Temple and Schur bounds for V₂Cr₂ as a square

Sites 1, 3 are V⁴⁺ (s = 1/2); sites 2, 4 are Cr³⁺ (s = 3/2). H = Σ J Sᵢ·Sⱼ over 4 bonds (model values, cm⁻¹):
J = 20 on 1–2, 1–4
J = 16 on 3–4
J = 15 on 2–3
Bound E(S), the lowest energy of total spin S, and find the ground state's spin.

Bounds are rounded outwards (lower ones down, upper ones up), and the squared elements w and the terms of Schur's sum are rounded up. Errors and differences come from the printed numbers.

With S(…) summing spins, H is H₀ = 20 S₁·S(2,4) + 15 S(1,2,4)·S₃ plus V = −15 S₁·S₃ + S₃·S₄. If S(2,4) and S(1,2,4) have spins a and b, H₀ has Kambe's levels ε = −10 a(a+1) + 2.5 b(b+1) + 7.5 S(S+1) − 13.125. Piece by piece,
  −15 S₁·S₃ ≥ −15×(1/2)×(1/2) = −3.75
  S₃·S₄ ≥ −(1/2)×(3/2 + 1) = −1.25
So V ≥ −3.75 − 1.25 = −5.

By Weyl, a sector's nth level is at least its nth ε − 5; ρ is this bound for n = 2. Its first Kambe state has ⟨H⟩ = η ≥ E, where each bond of V adds J × projection factors × the dot product of the groups it joins. V's squared elements w to other states follow from 6j symbols, and only nonzero ones are listed. Temple gives E ≥ η − Σw/(ρ − η) if η < ρ. The Schur complement gives E ≥ L if L < ρ and Σ w/(ε − 5 − L) ≤ η − L.

S = 2, 4 multiplets: (a, b) = (3, 5/2) at ε = −66.25, (2, 3/2) at −18.75, (2, 5/2) at −6.25, (1, 3/2) at 21.25.
  η = −66.25 − 15×(−1/7)×(−7/4) + 1×(4/7)×(−7/4) = −71, and ρ = −23.75.
  To (2, 3/2) at −18.75: w = 21/50 = 0.42
  To (2, 5/2) at −6.25: w = 7/400 = 0.0175
  Temple: E ≥ −71 − 0.4375/47.25 ≥ −71.00926.
  Schur: L = −71.00919 works, as 0.42/47.25919 + 0.0175/59.75919 ≤ 0.008888 + 0.000293 = 0.009181 ≤ 0.00919.

S = 1, 4 multiplets: (a, b) = (2, 3/2) at ε = −48.75, (1, 1/2) at −16.25, (1, 3/2) at −8.75, (0, 1/2) at 3.75.
  η = −48.75 − 15×(−1/5)×(−5/4) + 1×(3/5)×(−5/4) = −53.25, and ρ = −21.25.
  To (1, 1/2) at −16.25: w < 0.6667
  To (1, 3/2) at −8.75: w < 0.08334
  Temple: E ≥ −53.25 − 0.75004/32 ≥ −53.27344.
  Schur: L = −53.27293 works, as 0.6667/32.02293 + 0.08334/39.52293 ≤ 0.02082 + 0.002109 = 0.022929 ≤ 0.02293.

Diagonalization certifies −71.0076691 ≤ E(2) ≤ −71.0076690. Errors from that upper end, relative to η − E ≈ −71 + 71.007669 = 0.007669, with Schur and Ritz keeping the lowest Kambe states exactly:
  Weyl: ≥ −71.25 (3160%)
  Temple: ≥ −71.00926 (21%)
  1 state: ≥ −71.00919 (20%), ≤ −71 (100%)
  2 states: ≥ −71.0076735 (0.059%), ≤ −71.007642 (0.35%)
  3 states: ≥ −71.0076691 (<0.01%), ≤ −71.0076690 (<0.01%)
Second-order perturbation theory, −71 − 0.42/47.5 − 0.0175/60 ≈ −71.00913, is too low by 19% of η − E.

For other spins Weyl gives E(0) ≥ −36.25 from (1, 1/2), E(3) ≥ −26.25 from (3, 5/2), E(4) ≥ 51.25 from (3, 7/2). So S = 2 is lowest, by between −53.27293 + 71.007669 = 17.734739 and −53.25 + 71.0076691 = 17.7576691 cm⁻¹.